Consistent marginals for the spin-1 Heisenberg chain with a Dzyaloshinskii–Moriya term

Each site n ∈ ℤ has a spin Sₙ of length 1 (ħ = 1), and

H = Σₙ [Sₙ·Sₙ₊₁ + 0.25 (SᶻₙSˣₙ₊₁ − SˣₙSᶻₙ₊₁)].

Bound the ground-state energy per site, e, by requiring a cluster's density matrix to look translation invariant.

Gaps and percentages come from the printed, rounded numbers.

On S₁…S₄, sharing each term equally among its copies gives

K = (1/3) (S₁·S₂ + S₂·S₃ + S₃·S₄) + (1/12) (Sᶻ₁Sˣ₂ − Sˣ₁Sᶻ₂ + Sᶻ₂Sˣ₃ − Sˣ₂Sᶻ₃ + Sᶻ₃Sˣ₄ − Sˣ₃Sᶻ₄),

whose translates add up to H. The lowest of the 81 levels of K is −1.58055. So e ≥ −1.5806 (bounds are verified and rounded outwards). Averaged over translations, the true state has the same reduced density matrix (marginal) on S₁S₂S₃ and S₂S₃S₄, and minimizing ⟨K⟩ under that condition raises the bound to −1.5310. To see what matters, each row below requires one more operator to have the same mean on all its copies in the cluster. Each was picked for its gain and simplicity, from up to 13 tried at that step.

operator | copies' means in the previous optimal density matrix | e ≥ | part of the full gain so far
Sₙ·Sₙ₊₁ | −1.72, −1.12, −1.72 | −1.5343 | 93%
SᶻₙSˣₙ₊₁ − SˣₙSᶻₙ₊₁ | −0.32, −0.17, −0.32 | −1.5311 | 99.8%

The multipliers of these conditions add terms that cancel between translates. Rounded, they give the certificate

K′ = 0.25 S₁·S₂ + 0.5 S₂·S₃ + 0.25 S₃·S₄ + 0.0625 (Sᶻ₁Sˣ₂ − Sˣ₁Sᶻ₂) + 0.125 (Sᶻ₂Sˣ₃ − Sˣ₂Sᶻ₃) + 0.0625 (Sᶻ₃Sˣ₄ − Sˣ₃Sᶻ₄).

The lowest of the 81 levels of K′ is −1.53102. So e ≥ −1.5311. The full −1.5310 uses all the conditions, in a separate certificate.

Matrix-product states of bond dimension χ give e ≤ −1.362 (χ = 2), −1.394 (χ = 4) and −1.430 (χ = 8 to 32). The best product state found has −1.031, so the correlation energy is about 0.399. The table's three lower bounds impose no condition, equal means for the terms of H, and equal marginals. The gap from the third to −1.430 is given relative to the correlation energy.

cluster | states | no condition | terms of H | marginals | gap | time
S₁S₂ | 9 | −2.042 | −2.042 | −2.042 | 153% | 0.01 s
S₁S₂S₃ | 27 | −1.537 | −1.537 | −1.5311 | 25% | 0.02 s
S₁…S₄ | 81 | −1.5806 | −1.5311 | −1.5310 | 25% | 0.1 s

Hence −1.5310 ≤ e ≤ −1.430. The lower bound comes from the marginals on S₁…S₄, by a separate certificate that is not printed. On S₁…S₄, operators outside H close 0.1% of the gap left at −1.5311.

uncertified mean | optimum on 4 spins | trial state
Sₙ·Sₙ₊₁ | −1.470 | −1.373
SᶻₙSˣₙ₊₁ − SˣₙSᶻₙ₊₁ | −0.246 | −0.231

The optimum has entropy under 0.01 bits on S₁…S₄ but 1.58 on S₁S₂S₃, a drop that no translation-invariant state can have.

With coefficient g on O = SᶻₙSˣₙ₊₁ − SˣₙSᶻₙ₊₁, equal marginals within S₁…S₄ and freshly optimized trial states with χ ≤ 16 give:

g | e ≥ | e ≤ | product state | gap | ⟨O⟩ at the optimum | in the trial state
0.125 | −1.508 | −1.408 | −1.008 | 25% | −0.124 | −0.116
0.25 | −1.5310 | −1.430 | −1.031 | 25% | −0.246 | −0.231
0.375 | −1.570 | −1.466 | −1.068 | 26% | −0.361 | −0.340
0.5 | −1.621 | −1.515 | −1.118 | 27% | −0.468 | −0.442
0.75 | −1.762 | −1.648 | −1.250 | 29% | −0.647 | −0.615